Three-index conditions on a few orbitals: triplet AlN at 3.1 Å, (8e, 8o)

The bond is stretched from 1.80 to 3.1 Å. H is the Coulomb Hamiltonian of 8 electrons in the 8 natural orbitals of a ³A₂ CASSCF/cc-pVDZ solution, with 6 inner orbitals (4 a₁, 1 b₁, 1 b₂) kept full. This finite model is defined by its integrals in double precision, and its lower bounds say nothing about the continuum.

Orbitals (C2v labels; main atomic weights):
1 (a₁): N 2sσ
2 (a₁): Al 3sσ
3 (a₁): σ; N 2p 58%, Al 3p 40%
4 (b₁), 5 (b₂): N 2pπ
6 (a₁): σ*; Al 3p 57%, N 2p 40%
7 (b₁), 8 (b₂): Al 3pπ

The determinant Φ with occupations |22211000⟩ and unpaired spins up lies at −296.1787 hartree. E is H's lowest triplet eigenvalue, in millihartree (mEh) from there, and −E will be called the correlation energy. On which orbitals must T1 and T2′ be imposed to mend the DQG lower bound?

Energy bounds are rounded outwards (lower ones down, upper ones up). The gaps and percentages that follow come from the printed numbers.

⟨H⟩ is linear in the one- and two-electron density matrices (the moments), so its minimum under conditions that every state obeys is a lower bound, here certified in interval arithmetic. The minimizing moments are called the optimum. With annihilators a, occupations n = a†a and their total N, ⟨B†B⟩ ≥ 0 for any linear combination B of monomials aa (D), a†a† (Q) or a†a (G). For aaa (T1) or a†aa (T2), the three-electron terms cancel in ⟨B†B + BB†⟩ ≥ 0. T2′ is ⟨B†B + CC†⟩ ≥ 0, where C is of type a†aa and B adds single annihilators to it. With S_z = S = 1, the sum rules are ⟨X(N↑ − 5)⟩ = ⟨X(N↓ − 3)⟩ = ⟨XS₊⟩ = 0 for X = 1 or a†a.

Full CI (584 ³A₂ functions) gives a state Ψ with the leading weights |22211000⟩ 0.680, |22111100⟩ 0.141, |22011200⟩ 0.126, |20211020⟩ 0.014, |20211002⟩ 0.014, |21111020⟩ 0.0039 and occupations 1.999, 1.907, 1.575, 1.000, 1.000, 0.418, 0.050, 0.050. Ψ proves E ≤ −110.4827 and is numerically exact, so a lower bound's gap to that is its own slack. DQG gives E ≥ −116.62 in 1.5 s, a gap of 6.1373 mEh, or 5.6% of the correlation energy.

Restricted to k orbitals, T1 and T2′ are matrices with one row for each operator, or C(2k,3) + 2k C(2k,2) + 2k rows. The DQG optimum, with (uncertified) occupations 1.997, 1.874, 1.557, 1.005, 1.005, 0.396, 0.083, 0.083, violates them by over 10⁻⁵ on 18 of the 28 pairs, 52 of the 56 triples and 70 of the 70 quadruples of orbitals. An eigenvalue is the least value of a condition's mean square over B with coefficients of norm 1. Each line below adds the conditions on one of the most violated sets to DQG, or on all sets of a size at once, as separate matrices.
orbitals | rows | lowest eigenvalue | E ≥ | DQG gap closed
{2,6} | 32 | −0.0096 | −116.42 | 3.3%
{7,8} | 32 | −0.0077 | −116.47 | 2.4%
{2,3,6} | 116 | −0.031 | −114.73 | 31%
{3,6,7} | 116 | −0.0099 | −116.59 | 0.5%
{3,6,8} | 116 | −0.0099 | −116.59 | 0.5%
{2,3,4,6} | 288 | −0.033 | −114.58 | 33%
{2,3,5,6} | 288 | −0.033 | −114.58 | 33%
{1,2,3,6} | 288 | −0.032 | −114.33 | 37%
{2,3,6,7} | 288 | −0.032 | −114.48 | 35%
all pairs | 896 | – | −116.06 | 9.1%
all triples | 6496 | – | −114.09 | 41%

Now grow the best of those quadruples, 1 [N 2sσ], 2 [Al 3sσ], 3 [σ] and 6 [σ*], by adding each time the orbital that exposes the lowest eigenvalue. The DQG optimum violates T1 on the set. Take B₁ = a₆↓a₆↑a₂↓ and B₂ = a₆↑a₃↓a₂↓ (braces are anticommutators).
rounded mean of | Ψ | DQG
{B₁†, B₁} = n₂↓n₆↑n₆↓ + (1−n₂↓)(1−n₆↑)(1−n₆↓) = 1 − n₂↓ − n₆↑ − n₆↓ + n₂↓n₆↑ + n₂↓n₆↓ + n₆↑n₆↓ | 0.158 | 0.130
{B₂†, B₂} = n₂↓n₃↓n₆↑ + (1−n₂↓)(1−n₃↓)(1−n₆↑) | 0.037 | 0.029
{B₁†, B₂} = −[n₂↓n₆↑ − (1−n₂↓)(1−n₆↑)]a†₆↓a₃↓ = (1 − n₂↓ − n₆↑)a†₆↓a₃↓ | −0.059 | −0.069
In the last column the cross term's size exceeds the Cauchy–Schwarz limit √(0.130×0.029) = 0.061. For B = B₁ + 2B₂, ⟨B†B + BB†⟩ = 0.130 + 4×0.029 − 4×0.069 = −0.030, against 0.070 in Ψ.
The DQG optimum violates T2′ on the set. For B = a†₂↑a₆↑a₂↓, {B†, B} = (1−n₂↑)n₂↓n₆↑ + n₂↑(1−n₂↓)(1−n₆↑) = n₂↑ − n₂↑n₂↓ − n₂↑n₆↑ + n₂↓n₆↑ has the mean 0.005 in Ψ, but −0.008 in that optimum. With 288 rows on {1,2,3,6} (2.0 s), E ≥ −114.33: 37% of the DQG gap is closed.

Adding orbital 4, 5, 7 or 8 would expose an eigenvalue of −0.0050, −0.0050, −0.0076 or −0.0076, so 7 [Al 3pπ] is next. The previous optimum violates T2′ on the enlarged set. Take B₁ = a†₇↑a₇↓a₃↑ and B₂ = a†₇↑a₇↓a₆↑.
rounded mean of | Ψ | optimum
{B₁†, B₁} = n₃↑(1−n₇↑)n₇↓ + (1−n₃↑)n₇↑(1−n₇↓) = n₇↑ − n₃↑n₇↑ + n₃↑n₇↓ − n₇↑n₇↓ | 0.0002 | 0.0093
{B₂†, B₂} = n₆↑(1−n₇↑)n₇↓ + (1−n₆↑)n₇↑(1−n₇↓) | 0.0003 | 0.0005
{B₁†, B₂} = [(1−n₇↑)n₇↓ − n₇↑(1−n₇↓)]a†₃↑a₆↑ = −(n₇↑ − n₇↓)a†₃↑a₆↑ | 0.0002 | −0.0052
In the last column the cross term's size exceeds the Cauchy–Schwarz limit √(0.0093×0.0005) = 0.0022. For B = B₁ + 2B₂, ⟨B†B + BB†⟩ = 0.0093 + 4×0.0005 − 4×0.0052 = −0.0095, against 0.0022 in Ψ. With 580 rows on {1,2,3,6,7} (2.9 s), E ≥ −114.06: 42% of the DQG gap is closed.

Adding orbital 4, 5 or 8 would expose an eigenvalue of −0.0081, −0.0064 or −0.011, so 8 [Al 3pπ] is next. The previous optimum violates T1 on the enlarged set. For B = a₈↑a₇↑a₂↓, {B†, B} = n₂↓n₇↑n₈↑ + (1−n₂↓)(1−n₇↑)(1−n₈↑) = 1 − n₂↓ − n₇↑ − n₈↑ + n₂↓n₇↑ + n₂↓n₈↑ + n₇↑n₈↑ has the mean 0.002 in Ψ, but −0.003 in that optimum.
The previous optimum violates T2′ on the enlarged set. For B = a†₈↑a₈↓a₆↑, {B†, B} = n₆↑(1−n₈↑)n₈↓ + (1−n₆↑)n₈↑(1−n₈↓) = n₈↑ − n₆↑n₈↑ + n₆↑n₈↓ − n₈↑n₈↓ has the rounded mean 0.000 in Ψ, but −0.003 in that optimum. With 1,024 rows on {1,2,3,6,7,8} (4.0 s), E ≥ −111.900: 77% of the DQG gap is closed.

Adding orbital 4 or 5 would expose an eigenvalue of −0.0054 or −0.0054, so 4 [N 2pπ] is next. The previous optimum violates T1 on the enlarged set. For B = a₇↑a₄↓a₄↑, {B†, B} = n₄↑n₄↓n₇↑ + (1−n₄↑)(1−n₄↓)(1−n₇↑) = 1 − n₄↑ − n₄↓ − n₇↑ + n₄↑n₄↓ + n₄↑n₇↑ + n₄↓n₇↑ has the mean 0.0001 in Ψ, but −0.0013 in that optimum.
The previous optimum violates T2′ on the enlarged set. For B = a†₂↑a₄↓a₄↑, {B†, B} = (1−n₂↑)n₄↑n₄↓ + n₂↑(1−n₄↑)(1−n₄↓) = n₂↑ − n₂↑n₄↑ − n₂↑n₄↓ + n₄↑n₄↓ has the mean 0.0005 in Ψ, but −0.0013 in that optimum. With 1,652 rows on {1,2,3,4,6,7,8} (8.3 s), E ≥ −111.373: 85% of the DQG gap is closed.

Orbital 5 [N 2pπ] comes last. With 2,496 rows on {1,2,3,4,5,6,7,8} (20 s), E ≥ −110.5444: 99% of the DQG gap is closed, and 0.0617 mEh (0.056% of the correlation energy) is left.

So 6 of the 8 orbitals, with 41% of the rows, bring 78% of what all 8 gain.